Hydrogen near a hard hyperbolic hollow

Let r₁ and r₂ be the distances from z = −3 and z = 3 on the axis. An electron is kept to r₁ − r₂ > 3, with ψ = 0 on the boundary and H = −½∇² − 1/r₂, in atomic units. Enclose E, the lowest level with L_z = 0, in the 3D continuum.

Bounds are rounded outwards (lower ones down, upper ones up), as are the least and greatest ratios before they are added. Gaps come from the printed numbers.

Removing the wall gives E ≥ −1/2.

With ξ, η = (r₁ ± r₂)/6 and ψ = f(ξ)g(η), 2r₁r₂(H − ε)ψ/ψ = α(ξ) + β(η), where
  αf = (1 − ξ²)f″ − 2ξf′ − (18εξ² + 6ξ)f,
  βg = (η² − 1)g″ + 2ηg′ + (18εη² − 6η)g.
For positive f and g that vanish at the wall, min α + min β ≥ 0 proves E ≥ ε, and max α + max β ≤ 0 proves E ≤ ε, since (H − ε)ψ/ψ then has one sign (Barta). Write ε = −p²/18. Put t = (ξ − 1)/(ξ + 1) in f and η = 1 − ½t in g, with derivatives in t from now on. The form f = e^(−pξ)(ξ + 1)^σ u(t), with σ = 3/p − 1, keeps α bounded. When a quotient's numerator and denominator are expanded in t^j(1 − t)^(n − j), it is a weighted mean of the ratios of their coefficients.

At p = 2.62:
  85805αu = −(85805t − 171610t² + 85805t³)u″ − (85805 − 1045956.4t + 60915t²)u′ + (511343.042 − 1805t)u,
  u = 1,
  α = (511343.042 − 1805t)/85805,
  with ratios 511343.042/85805 ≈ 5.9594, 509538.042/85805 ≈ 5.9383.
  βg = −(4t − t²)g″ − (4 − 2t)g′ − (12.8644 − 9.8644t + 1.7161t²)g, and a finite β needs g″(1) = −(2/3)g′(1),
  g = (1 − t)(178 − 131t + 72t² − 21t³ + 4t⁴) = 178 − 309t + 203t² − 93t³ + 25t⁴ − 4t⁵,
  β = (−1053.8632 + 811.0996t − 587.939t² + 425.1983t³ − 262.1692t⁴ + 75.4957t⁵ − 6.8644t⁶)/(178 − 131t + 72t² − 21t³ + 4t⁴),
  with ratios −1053.8632/178 ≈ −5.9206, −5512.0796/937 ≈ −5.8827, −12340.389/2087 ≈ −5.9130, −14892.8257/2517 ≈ −5.9169, −10211.1603/1733 ≈ −5.8922, −3792.685/646 ≈ −5.8710, −599.0422/102 ≈ −5.8730.
Since 5.938 − 5.921 > 0, E ≥ −0.38136.

At p = 2.59:
  67081αu = −(67081t − 134162t² + 67081t³)u″ − (67081 − 807883.16t + 45843t²)u′ + (384360.6361 − 1681t)u,
  u = 1,
  α = (384360.6361 − 1681t)/67081,
  with ratios 384360.6361/67081 ≈ 5.730, 382679.6361/67081 ≈ 5.705.
  βg = −(4t − t²)g″ − (4 − 2t)g′ − (12.7081 − 9.7081t + 1.677025t²)g,
  g = (1 − t)(136 − 100t + 55t² − 16t³ + 3t⁴) = 136 − 236t + 155t² − 71t³ + 19t⁴ − 3t⁵,
  β = (−784.3016 + 583.1116t − 419.8309t² + 314.9776t³ − 195.690275t⁴ + 55.9567t⁵ − 5.031075t⁶)/(136 − 100t + 55t² − 16t³ + 3t⁴),
  with ratios −784.3016/136 ≈ −5.767, −4122.698/716 ≈ −5.758, −9268.7969/1595 ≈ −5.811, −11219.262/1924 ≈ −5.831, −7703.150875/1325 ≈ −5.814, −2860.06625/494 ≈ −5.790, −450.80795/78 ≈ −5.780.
Since 5.73 − 5.75 < 0, E ≤ −0.37267.

Polynomials fitted to flatten α and β do better, and are checked exactly. Numerical solutions guide the fits and each ε. The ranges are taken at ε ≈ E, and gaps are relative to the free level's binding 1/2.
degree | range of α | range of β | lower | upper | relative gap | seconds
2 | 1.3e-5 | 7.8 | −0.69 | −0.04 | 1.3 | 0.2
3 | 7.6e-7 | 0.94 | −0.432 | −0.341 | 0.18 | 0.1
4 | 5.1e-8 | 0.19 | −0.389 | −0.370 | 0.038 | 0.2
6 | 3.5e-10 | 0.0011 | −0.377099 | −0.377002 | 1.9e-4 | 0.1
8 | 4.1e-12 | 4.4e-6 | −0.37704791 | −0.37704752 | 7.8e-7 | 0.2
α and β approach the separation constants 5.844 and −5.844 (uncertified).

Scaling the wall and both foci together:
nucleus's z | lower | upper
2.1 | −0.25072 | −0.25071
2.7 | −0.34297 | −0.34296
3 | −0.37705 | −0.37704
4.2 | −0.45463 | −0.45462